Error bounds on the C3–C5 spin correlation in the heptatrienyl radical

The heptatrienyl radical, C₇H₉, is the planar all-trans zigzag CH₂–CH–CH–CH–CH–CH–CH₂, numbered 1 to 7 in that order. Its chain bonds lie in the yz plane at ±30° to +y, with the even atoms towards +z, and all its angles are 120°. Its bonds, and their symmetric copies, are C1–C2 = 1.36, C2–C3 = 1.43, C3–C4 = 1.40 and C–H = 1.09 Å. Ĥ is the Coulomb Hamiltonian of 7 π electrons (44 more are frozen) in 7 orbitals: π₁² π₂² π₃² π₄¹ of Hartree–Fock (ROHF) in cc-pVDZ, and the 3 virtual π combinations closest to the STO-3G space. Its rounded integrals define a finite-basis problem, not the continuum one. Energies are in mEh, with totals counted from E(ROHF) = −270.245 Eh. The spin-averaged Fock levels are π₁ −466 (25% on C4), π₂ −407 (25% each on C2 and C6), π₃ −324 (25% on C4), π₄ −96 (37% each on C3 and C5), π₅ 225 (26% on C4), π₆ 339 (25% each on C2 and C6) and π₇ 415 (24% on C4). Percentages are uncertified weights of orbitals on atoms and, below, of vectors in excitations i → a of the ROHF determinant (only the largest are listed).

ψ is the lowest of 392 ²A₂ states (in C₂v), and A is the C3–C5 spin correlation, the scalar product of the π spins on the two atoms. Operators are projected on these states. Atomic orbitals are the valence STO-3G functions, projected on the active orbitals and Löwdin-orthogonalized. Enclose ⟨A⟩ in ψ from the means E, a and standard deviations σ, Δ of Ĥ, A in trial states φ: configuration interaction truncated by excitation rank. A sharp floor under the second level may be used. Bounds are rounded outwards. Widths are taken from the printed bounds; other table entries, intermediate steps and diagnostics use unrounded values.

As an exception, ratios quoted in the text come from the printed numbers. Bounds on sin θ are rounded up, and the worst-case cos θ down.

On the ²A₂ states, verified factorizations give A₋ = −0.75 ≤ A ≤ A₊ = 0.25. The determinant's Δ² = 0.177² is 11% π₁² → π₇², 7.3% π₁² → π₄ π₆ and 6.5% π₄ → π₆, and its σ² = 238² is 11% π₂ π₃ → π₅ π₆, 8.3% π₁ π₃ → π₅ π₇ and 7.4% π₁ → π₇. The second ²A₂ level (41% π₂ → π₄), rounded down, is β = 79. A verified Cholesky factorization of Ĥ − β plus a rank-one term proves that only ψ lies below it (this step needs the whole matrix, and is not timed below).

Write ψ = φ cos θ + χ sin θ, with χ ⊥ φ. Any admixture of levels above β adds to the spread of φ's energy, so (Temple, Eckart) tan θ ≤ σ/(β − E), which for CISD is 92.06/(79 + 81.8): at worst, sin θ = 0.497 and cos θ = 0.8677. If B ⪰ 0 has mean b in φ, Cauchy–Schwarz gives ⟨B⟩ ≥ ⟨ψ|B|φ⟩²/b ≥ (b cos θ − Δ sin θ)²/b for a positive bracket (Weinhold). Here a = 0.090 and Δ = 0.1856. For B = A + 0.75 the bracket is 0.840×0.8677 − 0.1856×0.497 = 0.637, so ⟨A⟩ ≥ −0.75 + 0.637²/0.840 ≈ −0.27. For B = 0.25 − A the bracket is 0.160×0.8677 − 0.1856×0.497 = 0.047, so ⟨A⟩ ≤ 0.25 − 0.047²/0.160 ≈ 0.24.

The same steps for each trial state, with the milliseconds taken to find it, give:
φ | dimension | ms | E | σ | a | Δ | sin θ ≤ | lower | upper
ROHF | 1 | <0.1 | 0.0 | 238 | 0.051 | 0.177 | 0.949 | A₋ | A₊
CIS | 13 | 0.2 | −26.2 | 219 | 0.071 | 0.178 | 0.902 | −0.71 | A₊
CISD | 85 | 0.3 | −81.8 | 92.1 | 0.090 | 0.186 | 0.497 | −0.27 | 0.24
CISDT | 233 | 2 | −86.4 | 63.6 | 0.093 | 0.191 | 0.359 | −0.14 | 0.22
CISDTQ | 353 | 4 | −88.9 | 17.3 | 0.095 | 0.191 | 0.103 | 0.047 | 0.134
CISDTQ5 | 389 | 5 | −89.0 | 7.80 | 0.095 | 0.192 | 0.0464 | 0.075 | 0.113

The ROHF value, 0.0514, is first excluded by CISDTQ5, and that proves that correlation in this space raises ⟨A⟩ by 0.023 to 0.062. ⟨A⟩ is positive, as CISDTQ is the first to prove. The width at CISDTQ5 is 87% of 0.0436, the distance from ROHF's 0.0514 to the uncertified true 0.0950.

Diagonalization (uncertified) gives E₀ = −89.07 and ⟨A⟩ = 0.0950, and locates the slack. For some of the trial states, the table compares the bound on sin θ that an exact E₀ would allow with the true value, and then shows what the error χ is made of and how much it changes ⟨A⟩:
φ | E − E₀ | Eckart's √((E − E₀)/(β − E₀)) | true sin θ | χ | cosine of χ and (A − a)φ | linear term, sin 2θ ⟨χ, Aφ⟩ | ⟨A⟩ − a
CISD | 7.2 | 0.21 | 0.087 | 62% triples | 0.14 | 0.0046 | 0.0046
CISDT | 2.7 | 0.13 | 0.045 | 88% quadruples | 0.14 | 0.0024 | 0.0025
CISDTQ | 0.15 | 0.030 | 0.0089 | 83% 5-fold excitations | 0.041 | 0.00014 | 0.00014
CISDTQ5 | 0.024 | 0.013 | 0.0032 | 98% 6-fold excitations | 0.048 | 5.8×10⁻⁵ | 5.8×10⁻⁵

At CISDT, the bound on sin θ is 8.0 times the truth: it allows for an error only 168 above E₀, while the root-mean-square excitation is 1430. For CISDT, (A − a)φ is 67% doubles and χ mainly quadruples, and taking the two as parallel overstates the linear term 7.1-fold.

With CISDTQ5's sin θ ≤ 0.0464, the same quantity at some other places (* averaged over equivalent places) is bounded too:
place | range | ROHF | a | Δ | lower | upper
C1–C2* | [−0.75, 0.25] | −0.306 | −0.417 | 0.272 | −0.443 | −0.390
C2–C3* | [−0.75, 0.25] | −0.064 | −0.133 | 0.262 | −0.159 | −0.108
C3–C4* | [−0.5, 0.25] | −0.169 | −0.266 | 0.243 | −0.289 | −0.243
C1–C3* | [−0.75, 0.25] | 0.018 | 0.077 | 0.155 | 0.060 | 0.092
C1–C4* | [−0.5, 0.25] | −0.019 | −0.061 | 0.238 | −0.084 | −0.038
C1–C5* | [−0.75, 0.25] | 0.018 | 0.050 | 0.179 | 0.032 | 0.067
C1–C6* | [−0.75, 0.25] | −0.001 | −0.016 | 0.274 | −0.043 | 0.010

This proves the order C1–C2 < C3–C4 < C2–C3 < {C1–C4, C1–C6} < {C1–C5, C1–C3, C3–C5}.

Varying C1–C2, with new orbitals, CISDTQ5 gives:
C1–C2 | β − E | σ | sin θ ≤ | range | a | Δ | lower | upper
1.20 Å | 224 | 6.42 | 0.0287 | [−0.75, 0.25] | 0.111 | 0.174 | 0.099 | 0.121
1.36 Å | 168 | 7.80 | 0.0464 | [−0.75, 0.25] | 0.095 | 0.192 | 0.075 | 0.113
1.50 Å | 139 | 8.78 | 0.0632 | [−0.75, 0.25] | 0.079 | 0.207 | 0.049 | 0.105
1.60 Å | 129 | 9.43 | 0.0731 | [−0.75, 0.25] | 0.068 | 0.217 | 0.032 | 0.100